Frustrating spins 1/2 on a triangulated polyhedron with 10 vertices

All 10 sites have spin s = 1/2. H = Σ J Sᵢ·Sⱼ over 24 bonds:
J = 1 on 1–2, 2–6, 2–8, 3–6, 3–8, 4–8, 5–6, 6–9, 6–10, 7–10, 8–9, 8–10
J = x on 1–6, 1–7, 1–8, 2–3, 3–4, 3–5, 4–5, 4–9, 5–9, 6–7, 7–8, 9–10
As x rises from 0, bound the first point x* at which the ground state's total spin changes.

Bounds are rounded outwards (lower ones down, upper ones up), and the intercepts and slopes of the states' lines are rounded up. Percentages come from the printed bounds.

Write H = A + xB. For x ≤ 0, Lieb–Mattis applies to the sublattices {1,6,7,8} and {2,3,4,5,9,10}, of spins 4×1/2 = 2 and 6×1/2 = 3, so S = 1. Let E be the lowest energy with S = 1, and F that of the other 5 sectors. Certified diagonalization (<0.1 s) gives, at x = 0:
S | multiplets | energy ≥ | slope ⟨B⟩ ≤
0 | 42 | −4.139 | 0.540
1 | 90 | −4.471 | 2.445
2 | 75 | −3.906 | 2.289
3 | 35 | −3.092 | 1.598
4 | 9 | −0.504 | 2.389
The one sector left out has energy ≥ 2.999.

Split B into solvable pieces, with S(…) summing spins:
  0.5 S(1,7)·S(6,8) ≥ −0.5×1×(1 + 1) = −1
  0.25 S(1,6,7)² ≥ 0.25×(1/2)×(3/2) = 0.1875; likewise S(1,7,8)²
  0.5 S₃·S(2,4) ≥ −0.5×(1/2)×(1 + 1) = −0.5; likewise S₃·S(2,5), S₉·S(4,10) and S₉·S(5,10)
  0.25 S(3,4,5)² ≥ 0.25×(1/2)×(3/2) = 0.1875; likewise S(4,5,9)²
Pairs in several pieces get their full J: 2×0.5 = 1 on 1–6, 1–7, 2–3, 3–4, 4–5 (and pairs equivalent by symmetry). Subtract the squares' s(s+1) terms, 3×0.75 = 2.25. So B ≥ −1 + 2×0.1875 − 4×0.5 + 2×0.1875 − 2.25 = −4.5. By Weyl, F ≥ −4.139 − 4.5x while E's state at x = 0 gives E ≤ −4.47 + 2.445x, so x* ≥ 0.331/6.945 ≥ 0.0476.

E and F are concave, so they lie above their chords and below their states' lines ⟨A⟩ + x⟨B⟩. The spin holds while one of E's lines is under F's chords, and has changed once one of F's lines is under E's chords. A coarse scan first finds the spin changed at x = 0.5, so start there.
x = 0.5: E ≥ −3.815 with line −3.225 − 1.178x, and F ≥ −4.112 (S = 0) with line −3.762 − 0.698x.
  −4.47 + 2.445x minus F's chord is −0.331 at 0 and 0.8645 at 0.5, so x* ≥ 0.5×0.331/1.1955 ≥ 0.13.
  −3.762 − 0.698x minus E's chord is 0.709 at 0 and −0.296 at 0.5, so x* ≤ 0.5×0.709/1.005 ≤ 0.36.
x = 0.2: E ≥ −4.015 with line −4.428 + 2.067x, and F ≥ −4.058 (S = 0) with line −4.104 + 0.236x.
  −4.428 + 2.067x minus F's chord is −0.289 at 0 and 0.0434 at 0.2, so x* ≥ 0.2×0.289/0.3324 ≥ 0.1738.
  −4.104 + 0.236x minus E's chord is 0.367 at 0 and −0.0418 at 0.2, so x* ≤ 0.2×0.367/0.4088 ≤ 0.1796.
x = 0.177: E ≥ −4.0632 with line −4.4392 + 2.1249x, and F ≥ −4.0638 (S = 0) with line −4.1135 + 0.2816x.
  −4.4392 + 2.1249x minus F's chord is −0.3002 at 0 and 0.0007073 at 0.177, so x* ≥ 0.177×0.3002/0.3009073 ≥ 0.1765.
  −4.1135 + 0.2816x minus E's chord is 0.3575 at 0 and −0.0004568 at 0.177, so x* ≤ 0.177×0.3575/0.3579568 ≤ 0.1768.

So 0.1765 ≤ x* ≤ 0.1768. The width is 0.17% of the lower end, and Weyl's bound reached 27% of that end. To first order in x, S = 0 would cross at (−4.139 + 4.471)/(2.445 − 0.54) ≈ 0.174. Classical spins start to cant near 0.161. Further diagonalization finds a ground state with S = 0 at x = 0.178, 0.5, 1, 1.5, 2, 3, 5 and 10.